Which solvable potential comes closest to a potential that changes its power?

In the continuum in three dimensions, H = −∇² + V(r) (ħ = 1, mass ½), with V(r) = 4√(1 + r). With n radial nodes, bound the levels (n = 0, ℓ = 0), (n = 1, ℓ = 0), (n = 1, ℓ = 1) and (n = 2, ℓ = 0) by pointwise comparison with solvable potentials. Errors, in brackets, are relative to the kinetic energy.

Bounds are rounded outwards (lower ones down, upper ones up). Errors and the gap come from the printed numbers.

Let U be V plus the centrifugal term. If U − W ≥ c everywhere, min–max puts each level above c plus W's level, and U − W ≤ c puts it below. Each c is proved in interval arithmetic, for rounded parameters. Only some of the forms tried are listed. On each side the last is the best, leaving aside any that barely improves on a simpler one. Errors are measured from the middle of the node count's interval.

For n = 0, ℓ = 0, U = 4√(1 + r), and a validated node count gives 7.1069 < E < 7.1070, with a kinetic energy near 0.897.
- The Coulomb form, W = s(s − 1)/r² − b/r, has the level −b²/(2n + 2s)². With s = 1 and b = 1.75: W = −1.75/r and U − W ≥ 7.3864, tightest at r ≈ 1.1. Adding −(1.75/2)² ≈ −0.7656 gives E ≥ 6.620 (54%).
- The Pöschl–Teller form, W = α²s(s − 1)/sinh²(αr) − α²b(b + 1) sech²(αr), has the level −α²(b − s − 2n)² if b > s + 2n. With α = 0.49, s = 0.93 and b = 3.36: W = −0.01563051/sinh²(0.49r) − 3.51736896 sech²(0.49r) and U − W ≥ 8.4624, tightest at r ≈ 0.56 and 2.0. Adding −(0.49·2.43)² ≈ −1.4178 gives E ≥ 7.044 (7.0%).
- From below, the search found no gain from moving s away from 1 in the Coulomb form.
- The oscillator form, W = s(s − 1)/r² + b²r², has the level b(4n + 2s + 1). With s = 1 and b = 0.639: W = 0.408321r² and U − W ≤ 5.4066, tightest at r ≈ 1.5. Adding 0.639·3 ≈ 1.9170 gives E ≤ 7.324 (24%).
- The trigonometric Rosen–Morse form, W = s(s − 1)α²/sin²(αr) − bα cot(αr), has the level −b²/(2n + 2s)² + α²(n + s)² inside a wall at π/α. With α = 0.74, s = 1.37 and b = 2.08: W = 0.27757844/sin²(0.74r) − 1.5392 cot(0.74r) and U − W ≤ 6.7921, tightest at r ≈ 0.62 and 2.1. Adding 1.0138² − (2.08/2.74)² ≈ 0.4515 gives E ≤ 7.244 (15%).
- From above, the search found no gain from moving s away from 1 in the oscillator form.
The gap is 22%. This is how far the two best curves lie from U:
r | 0.37 | 0.77 | 1.4 | 2.1 | 3
probability inside r | 2% | 15% | 52% | 84% | 98%
Pöschl–Teller, below | 0.094 | 0.025 | 0.033 | 0.004 | 0.212
trigonometric Rosen–Morse, above | 0.426 | 0.022 | 0.059 | 0.001 | 0.398

For n = 1, ℓ = 0, U = 4√(1 + r), and a validated node count gives 8.9644 < E < 8.9645, with a kinetic energy near 1.36.
- Pöschl–Teller, with α = 0.33, s = 0.91 and b = 6.34: W = −0.00891891/sinh²(0.33r) − 5.06772684 sech²(0.33r) and U − W ≥ 10.1519, tightest at r ≈ 0.54 and 3.4. Adding −(0.33·3.43)² ≈ −1.2812 gives E ≥ 8.870 (6.9%).
- Oscillator, with s = 1 and b = 0.419: W = 0.175561r² and U − W ≤ 6.423, tightest at r ≈ 2.9. Adding 0.419·7 ≈ 2.933 gives E ≤ 9.36 (29%).
- Trigonometric Rosen–Morse, with α = 0.49, s = 1.61 and b = 3.54: W = 0.23580221/sin²(0.49r) − 1.7346 cot(0.49r) and U − W ≤ 7.995, tightest at r ≈ 0.65 and 3.6. Adding 1.2789² − (3.54/5.22)² ≈ 1.176 gives E ≤ 9.18 (16%).

For n = 1, ℓ = 1, U = 4√(1 + r) + 2/r², and a validated node count gives 9.7623 < E < 9.7624, with a kinetic energy near 1.55.
- Coulomb, with s = 2 and b = 7.05: W = 2/r² − 7.05/r and U − W ≥ 10.3, tightest at r ≈ 2.6. Adding −(7.05/6)² ≈ −1.381 gives E ≥ 8.91 (55%).
- Pöschl–Teller, with α = 0.24, s = 1.82 and b = 9.42: W = 0.08596224/sinh²(0.24r) − 5.65380864 sech²(0.24r) and U − W ≥ 11.5194, tightest at r ≈ 1.1 and 4.2. Adding −(0.24·5.6)² ≈ −1.8063 gives E ≥ 9.713 (3.2%).
- Oscillator, with s = 2 and b = 0.365: W = 2/r² + 0.133225r² and U − W ≤ 6.854, tightest at r ≈ 3.5. Adding 0.365·9 ≈ 3.285 gives E ≤ 10.14 (24%).
- Trigonometric Rosen–Morse, with α = 0.36, s = 2.79 and b = 6.52: W = 0.64723536/sin²(0.36r) − 2.3472 cot(0.36r) and U − W ≤ 8.7235, tightest at r ≈ 1.2 and 4.2. Adding 1.3644² − (6.52/7.58)² ≈ 1.1217 gives E ≤ 9.846 (5.4%).

For n = 2, ℓ = 0, U = 4√(1 + r), and a validated node count gives 10.324 < E < 10.325, with a kinetic energy near 1.68.
- Pöschl–Teller, with α = 0.25, s = 0.88 and b = 9.61: W = −0.0066/sinh²(0.25r) − 6.37263125 sech²(0.25r) and U − W ≥ 11.579, tightest at r ≈ 0.57 and 4.7. Adding −(0.25·4.73)² ≈ −1.398 gives E ≥ 10.18 (8.6%).
- Oscillator, with s = 1 and b = 0.33: W = 0.1089r² and U − W ≤ 7.203, tightest at r ≈ 4.1. Adding 0.33·11 ≈ 3.630 gives E ≤ 10.84 (31%).
- Trigonometric Rosen–Morse, with α = 0.37, s = 1.89 and b = 5.21: W = 0.23027949/sin²(0.37r) − 1.9277 cot(0.37r) and U − W ≤ 8.997, tightest at r ≈ 0.75 and 5.0. Adding 1.4393² − (5.21/7.78)² ≈ 1.6231 gives E ≤ 10.63 (18%).

By these comparisons, the step from (n = 1, ℓ = 1) up to (n = 2, ℓ = 0) is between 0.33 and 0.92, which proves their order.